Handy–Bessis bounds for the well 0.25x⁶ + 3x⁴

A particle on the whole line has H = ½p² + V, with V = 0.25x⁶ + 3x⁴ and ħ = m = 1. Bound the lowest level, E₀.

Bounds, including derived ones, are rounded outwards (lower ones down, upper ones up). Widths come from the printed numbers.

The lowest state has no node, so μₜ = ∫xᵗψ dx are the moments of a positive measure. For a test function h, (H − E)h = R with
  R = −0.5h″ + (0.25x⁶ + 3x⁴ − E)h.
At E = E₀, ∫Rψ dx = 0. Taking h = xᵗ for even t gives
  0.25μₜ₊₆ + 3μₜ₊₄ − Eμₜ − 0.5t(t − 1)μₜ₋₂ = 0
With μ₀ = 1, in terms of E, μ₂ and μ₄,
  μ₆ = 4E − 12μ₄
  μ₈ = 4 − 48E + 4Eμ₂ + 144μ₄
  μ₁₀ = −48 + 576E + 24μ₂ − 48Eμ₂ − 1728μ₄ + 4Eμ₄
  μ₁₂ = 576 − 6912E + 16E² − 288μ₂ + 576Eμ₂ + 20796μ₄ − 96Eμ₄
  μ₁₄ = −6912 + 83408E − 384E² + 3456μ₂ − 6912Eμ₂ + 16E²μ₂ − 250896μ₄ + 1728Eμ₄

Their Hankel matrix must be positive. For instance,
  μ₂μ₆ − μ₄² = 4Eμ₂ − 12μ₂μ₄ − μ₄² ≥ 0
  μ₄μ₈ − μ₆² = −16E² + 4μ₄ + 48Eμ₄ + 4Eμ₂μ₄ ≥ 0
Where that fails, some h has R > 0, which the integral above forbids at E₀. At E = 0.8,
  h = x⁴ − 4x² + 4.7
  h″ = 12x² − 8
  R = 0.25x¹⁰ + 2x⁸ − 10.825x⁶ + 13.3x⁴ − 2.8x² + 0.24
R is positive, with minimum 0.077 at x ≈ ±0.351. As h > 0 too, the local energy E + R/h exceeds E, and E₀ > 0.8 (Barta).
At E = 1.14,
  h = x⁶ − 8x⁴ + 22x² − 20
  h″ = 30x⁴ − 96x² + 44
  R = 0.25x¹² + x¹⁰ − 18.5x⁸ + 59.86x⁶ − 65.88x⁴ + 22.92x² + 0.8
R is positive, with minimum 0.29 at x ≈ ±0.948. Here h changes sign at x ≈ ±1.41. Kept only where h < 0, so that hR < 0, the test function is a trial state of energy below E, so E₀ < 1.14.
The table has the best bounds found as more moments are used, each with an exactly checked h. Diagonalization guides the search for E. The interval's width is relative to the first excitation energy, E₁ − E₀ ≈ 2.56.

moments up to | largest parity block | E₀ | width | seconds
x⁶ | 2 | ≥ −0.1 | — | 0.03
x⁸ | 3 | ≥ −0.1 | — | 0.03
x¹⁰ | 3 | ≥ 0.85 | — | 0.03
x¹² | 4 | [0.85, 1.10] | 0.098 | 0.04
x¹⁴ | 4 | [0.86, 1.07] | 0.082 | 0.04
x¹⁶ | 5 | [0.962, 1.07] | 0.042 | 0.04
x²⁰ | 6 | [0.9826, 0.9873] | 0.0018 | 0.06
x²⁴ | 7 | [0.9833, 0.98468] | 5.4×10⁻⁴ | 0.06
x²⁸ | 8 | [0.984346, 0.984403] | 2.2×10⁻⁵ | 0.08
x³² | 9 | [0.9843755, 0.984391] | 6.1×10⁻⁶ | 0.1
x⁴⁰ | 11 | [0.98437848, 0.98437864] | 6.3×10⁻⁸ | 0.1

Any positive factor may multiply both the measure and the test function, which changes the recursion. With moments up to x¹², and factors scaled to the diagonalized state's size:

factor | E₀ | width
exp(−0.5x²) | [0.91, 1.18] | 0.11
exp(−1.3x²) | [0.947, 1.008] | 0.024
exp(−3x²) | [0.974, 1.15] | 0.069
exp(−0.5x⁴) | ≤ 1.8 | —
exp(−x⁴) | ≤ 1.25 | —
exp(−3x⁴) | ≤ 1.46 | —

With the factor exp(−1.3x²),
  R = −0.5h″ + 2.6xh′ + (0.25x⁶ + 3x⁴ − 3.38x² + 1.3 − E)h
  0.25μₜ₊₆ + 3μₜ₊₄ − 3.38μₜ₊₂ + [1.3(2t + 1) − E]μₜ − 0.5t(t − 1)μₜ₋₂ = 0
At E = 0.93,
  h = x⁶ − 7x⁴ + 9x² + 25
  h′ = 6x⁵ − 28x³ + 18x
  h″ = 30x⁴ − 84x² + 18
  R = 0.25x¹² + 1.25x¹⁰ − 22.13x⁸ + 72.88x⁶ − 45.81x⁴ + 7.63x² + 0.25
R is positive, with minimum 0.081 at x ≈ ±0.623. Also h > 0, so E₀ > 0.93.
At E = 1.02,
  h = x⁴ − 0.9x² − 3
  h′ = 4x³ − 1.8x
  h″ = 12x² − 1.8
  R = 0.25x¹⁰ + 2.775x⁸ − 6.83x⁶ + 4.722x⁴ − 0.792x² + 0.06
R is positive, with minimum 0.021 at x ≈ ±0.328. Here h changes sign at x ≈ ±1.50, so E₀ < 1.02.

moments up to | E₀ with this factor | width | seconds
x⁶ | ≥ 0.3 | — | 0.02
x⁸ | [0.76, 1.7] | 0.37 | 0.03
x¹⁰ | [0.76, 1.008] | 0.097 | 0.03
x¹² | [0.947, 1.008] | 0.024 | 0.04
x¹⁴ | [0.9802, 1.008] | 0.011 | 0.04
x¹⁶ | [0.9802, 0.9854] | 0.0020 | 0.04
x²⁰ | [0.984339, 0.98488] | 2.1×10⁻⁴ | 0.05
x²⁴ | [0.984347, 0.984388] | 1.6×10⁻⁵ | 0.07
x²⁸ | [0.9843779, 0.9843799] | 7.8×10⁻⁷ | 0.08
x³² | [0.98437858, 0.98437875] | 6.6×10⁻⁸ | 0.09

Together, these bounds put E₀ in [0.98437858, 0.98437864].

Perturbation theory about the oscillator 3.38x², whose lowest state is exp(−1.3x²), multiplies that state by 1 + h₁ + h₂ + …, with
  h₁ = (306339x² − 328575x⁴ − 16900x⁶)/1054560
  h₂ = (1369724986710x² + 1593750514473x⁴ − 962127892050x⁶ + 1446604379025x⁸ + 149516835000x¹⁰ + 3712930000x¹²)/28914516633600
Its partial sums, of the terms as rounded, compare with the best bounds on E₀ as follows.

order | energy term | sum | (sum − nearer bound)/(E₁ − E₀)
0 and 1 | ≈ 1.0095 | 1.0095 | 0.0098
2 | ≈ −0.0474 | 0.9621 | −0.0087
3 | ≈ 0.0709 | 1.0330 | 0.019
4 | ≈ −0.1951 | 0.8379 | −0.057
5 | ≈ 0.7255 | 1.5634 | 0.23
6 | ≈ −3.4743 | −1.9109 | −1.1

Let E* be the lowest level for odd states. With test functions x exp(−1.3x²) h,
  R = −0.5h″ + (2.6x − x⁻¹)h′ + (0.25x⁶ + 3x⁴ − 3.38x² + 3.9 − E)h
  0.25μₜ₊₆ + 3μₜ₊₄ − 3.38μₜ₊₂ + [1.3(2t + 3) − E]μₜ − 0.5t(t + 1)μₜ₋₂ = 0
  μ₆ = −15.6 + 4E + 13.52μ₂ − 12μ₄
  μ₈ = 199.2 − 48E − 198.64μ₂ + 4Eμ₂ + 157.52μ₄
  μ₁₀ = (−1625820 + 393800E + 1629044μ₂ − 30000Eμ₂ − 1318550μ₄ + 2500Eμ₄)/625
At E = 3.48,
  h = x⁶ − 5x⁴ + 2x² + 15.5
  h′ = 6x⁵ − 20x³ + 4x
  h″ = 30x⁴ − 60x² + 4
  R = 0.25x¹² + 1.75x¹⁰ − 17.88x⁸ + 42.795x⁶ − 35.36x⁴ + 8.85x² + 0.51
R is positive, with minimum 0.088 at x ≈ ±0.834. Also h > 0, so E* > 3.48.
At E = 3.6,
  h = x⁸ − 15x⁶ + 70x⁴ − 27x² − 193
  h′ = 8x⁷ − 90x⁵ + 280x³ − 54x
  h″ = 56x⁶ − 450x⁴ + 840x² − 54
  R = 0.25x¹⁴ − 0.75x¹² − 30.88x¹⁰ + 275.05x⁸ − 640.35x⁶ + 576.26x⁴ − 196.16x² + 23.1
R is positive, with minimum 0.93 at x ≈ ±0.532. Here h changes sign at x ≈ ±1.64, so E* < 3.6.
Moments up to x³² put E* in [3.54444782, 3.5444489], and E* − E₀ in [2.56006918, 2.56007032].